Beyond T2 with three-electron density matrices: malonaldehyde enol (C₃H₄O₂) with C2–C3 at 2.1 Å, (8e, 7o)

The model geometry is planar Cs, with these bond lengths in Å: C1–O1 1.31; C1–C2 1.36; C2–C3 1.43; C3–O2 1.23; O1–H1 1.00; C1–H2 1.09; C2–H3 1.07; C3–H4 1.10. Angles: O1–C1–C2 124°, C3–C2–C1 120°, O2–C3–C2 124°, H2–C1–C2 122°, H3–C2–C1 121°, H1–O1–C1 107°, H4–C3–C2 116°. Dihedrals: O1–C1–C2–C3 0°, O2–C3–C2–C1 0°, H1–O1–C1–C2 0°. From there C2–C3 is set to 2.1 Å, the pieces moving rigidly. H is the Coulomb Hamiltonian of 8 electrons in the 7 natural orbitals of a ¹A′ CASSCF/6-31G solution, with 15 inner orbitals (15 a′) kept full. This finite model is defined by its integrals in double precision, and its lower bounds say nothing about the continuum.

Orbitals (Cs labels; main atomic weights):
1 (a″): O1 2pπ
2 (a″): π(C–C); C2 2p 47%, C1 2p 29%
3 (a′): σ(C2–C3); C2 2p 38%, C3 2p 35%
4 (a″): π(C3–O2); O2 2p 53%, C3 2p 26%
5 (a″): π*(C3–O2); C3 2p 50%, O2 2p 31%
6 (a′): σ*(C2–C3); C2 2p 36%, C3 2p 29%, C3 2s 15%
7 (a″): π*(C–C); C1 2p 40%, C2 2p 38%

The determinant Φ with occupations |2222000⟩ lies at −265.3889 hartree. E is H's lowest singlet eigenvalue, in millihartree (mEh) from there, and −E will be called the correlation energy. How much of the gap that the two-electron conditions leave do the four three-electron conditions close, and which of them matter?

Energy bounds are rounded outwards (lower ones down, upper ones up). The gaps and percentages that follow come from the printed numbers, except the last sentence's shares, which are rounded to add up to 100%.

⟨H⟩ is linear in the one- and two-electron density matrices (the moments), so its minimum under conditions that every state obeys is a lower bound, here certified in interval arithmetic. The minimizing moments are called the optimum. With annihilators a, occupations n = a†a and their total N, ⟨B†B⟩ ≥ 0 for any linear combination B of monomials aa (D), a†a† (Q) or a†a (G). For aaa (T1) or a†aa (T2), the three-electron terms cancel in ⟨B†B + BB†⟩ ≥ 0. The moments are spin-invariant, and obey the sum rules ⟨X(N − 8)⟩ = ⟨XS_z⟩ = 0 for X = 1 or a†a.

Full CI (260 ¹A′ functions) gives a state Ψ with the leading weights |2222000⟩ 0.862, |2202020⟩ 0.039, |2220200⟩ 0.024, |2121101⟩ 0.015, |2022002⟩ 0.015, |2112011⟩ 0.0068. Ψ proves E ≤ −115.3107 and is numerically exact, so a lower bound's gap to that is its own slack. With two-electron moments alone:
conditions | E ≥ | gap | gap over −E | seconds
DQG | −123.50 | 8.1893 | 7.1% | 0.2
DQG+T1 | −117.158 | 1.8473 | 1.6% | 0.5
DQG+T1+T2 | −115.630 | 0.3193 | 0.28% | 2.3

T1 and T2 each ask only that a sum of two squares be positive. With three-electron moments as further unknowns, each square can be held positive alone: ⟨B†B⟩ ≥ 0 for B of type aaa (D3) and a†a†a† (Q3), which add up to T1, and a†aa (E3) and a†a†a (F3), which add up to T2. The sum rules, now also with X = a†a†aa, tie the 56 electron triples to the 28 pairs. The unknowns grow from 365 to 3,903, and the new conditions are matrices of these sizes, by spatial symmetry.
operators | a′ | a″
D3, Q3, spin 1/2 | 52 | 60
D3, Q3, spin 3/2 | 20 | 15
E3, F3, spin 1/2 | 158 | 185
E3, F3, spin 3/2 | 72 | 75

Each line below adds some of them to DQG+T1+T2. An eigenvalue is the least value of a condition's mean square over B with coefficients of norm 1, and the last column has those below −10⁻⁵ of the conditions left out, at the optimum found. That optimum is uncertified. Its three-electron moments do not enter ⟨H⟩ and need not be unique, so one violated inequality can sometimes be mended at no cost, even where the whole condition cannot.
added | E ≥ | gap over −E | share of the DQG+T1+T2 gap closed | seconds | eigenvalues
D3 and Q3 | −115.627 | 0.27% | 0.9% | 57 | E3 −0.0027, F3 −0.0027
E3 | −115.3845 | 0.064% | 77% | 59 | D3 −0.00002, Q3 −0.00045, F3 −0.00077
F3 | −115.3529 | 0.037% | 87% | 66 | D3 −0.00023, Q3 −0.00002, E3 −0.00039
E3 and F3 | −115.3248 | 0.012% | 96% | 87 | D3 −0.00001, Q3 −0.00001
all four | −115.3241 | 0.012% | 96% | 107 | –

With D3 and Q3, the optimum violates E3, for example on orbitals 3 [σ(C2–C3)], 5 [π*(C3–O2)] and 6 [σ*(C2–C3)]. Take B₁ = a†₆↓a₅↑a₃↑ and B₂ = a†₃↓a₆↑a₅↑.
rounded mean of | Ψ | optimum
B₁†B₁ = n₃↑n₅↑(1−n₆↓) = n₃↑n₅↑ − n₃↑n₅↑n₆↓ | 0.0469 | 0.0473
B₂†B₂ = (1−n₃↓)n₅↑n₆↑ | 0.0023 | 0.0017
B₁†B₂ = n₅↑a†₃↑a†₃↓a₆↓a₆↑ | −0.0101 | −0.0107
In the last column the cross term's size exceeds the Cauchy–Schwarz limit √(0.0473×0.0017) = 0.0090. For B = B₁ + 4B₂, ⟨B†B⟩ = 0.0473 + 16×0.0017 − 8×0.0107 = −0.0111, against 0.0029 in Ψ. T2 lets this pass, because the optimum's ⟨BB†⟩ is about 13, which makes up for it. Imposing this 2×2 block alone gains next to nothing.

With E3, the optimum violates F3, for example on orbitals 1 [O1 2pπ], 2 [π(C–C)] and 3 [σ(C2–C3)]. Take B₁ = a†₁↑a†₃↑a₂↑ and B₂ = a†₁↑a†₂↓a₃↓.
rounded mean of | Ψ | optimum
B₁†B₁ = (1−n₁↑)n₂↑(1−n₃↑) = n₂↑ − n₁↑n₂↑ − n₂↑n₃↑ + n₁↑n₂↑n₃↑ | 0.00007 | 0.00008
B₂†B₂ = (1−n₁↑)(1−n₂↓)n₃↓ | 0.00001 | 0.00003
B₁†B₂ = (1−n₁↑)a†₂↑a†₂↓a₃↓a₃↑ | 0.00000 | 0.00012
In the last column the cross term's size exceeds the Cauchy–Schwarz limit √(0.00008×0.00003) = 0.00005. For B = B₁ − B₂, ⟨B†B⟩ = 0.00008 + 0.00003 − 2×0.00012 = −0.00013, against 0.00008 in Ψ. T2 lets this pass, because the optimum's ⟨BB†⟩ is about 0.081, which makes up for it. Imposing this 2×2 block alone gives E ≥ −115.3843, closing 0.3% of the gap of that rung.

The optima can be compared with Ψ. In this selection, n with no arrow counts both spins, and S is an orbital's spin.
rounded mean of | Ψ | all four | DQG+T1+T2 | DQG
n₁ | 1.999 | 1.999 | 1.999 | 1.998
n₂ | 1.912 | 1.912 | 1.911 | 1.905
n₃ | 1.902 | 1.902 | 1.901 | 1.892
n₄ | 1.898 | 1.898 | 1.897 | 1.891
n₅ | 0.103 | 0.103 | 0.104 | 0.112
n₆ | 0.098 | 0.098 | 0.099 | 0.110
n₇ | 0.089 | 0.089 | 0.089 | 0.093
a†₆↑a†₆↓a₃↓a₃↑ | −0.201 | −0.201 | −0.201 | −0.209
a†₅↑a†₅↓a₄↓a₄↑ | −0.159 | −0.159 | −0.159 | −0.167
a†₇↑a†₇↓a₂↓a₂↑ | −0.128 | −0.128 | −0.128 | −0.125
S₂·S₄ | −0.020 | −0.020 | −0.020 | −0.016
S₅·S₇ | −0.018 | −0.018 | −0.018 | −0.014

So −115.3241 ≤ E ≤ −115.3107. The three-electron conditions divide the gap by about 0.3193/0.0134 = 24, for 47 times the run time. What is left is the sum of the certificate's squares in Ψ. In the one found, before rounding, F3 holds 53%, E3 holds 43%, Q3 holds 3% and the others 1%.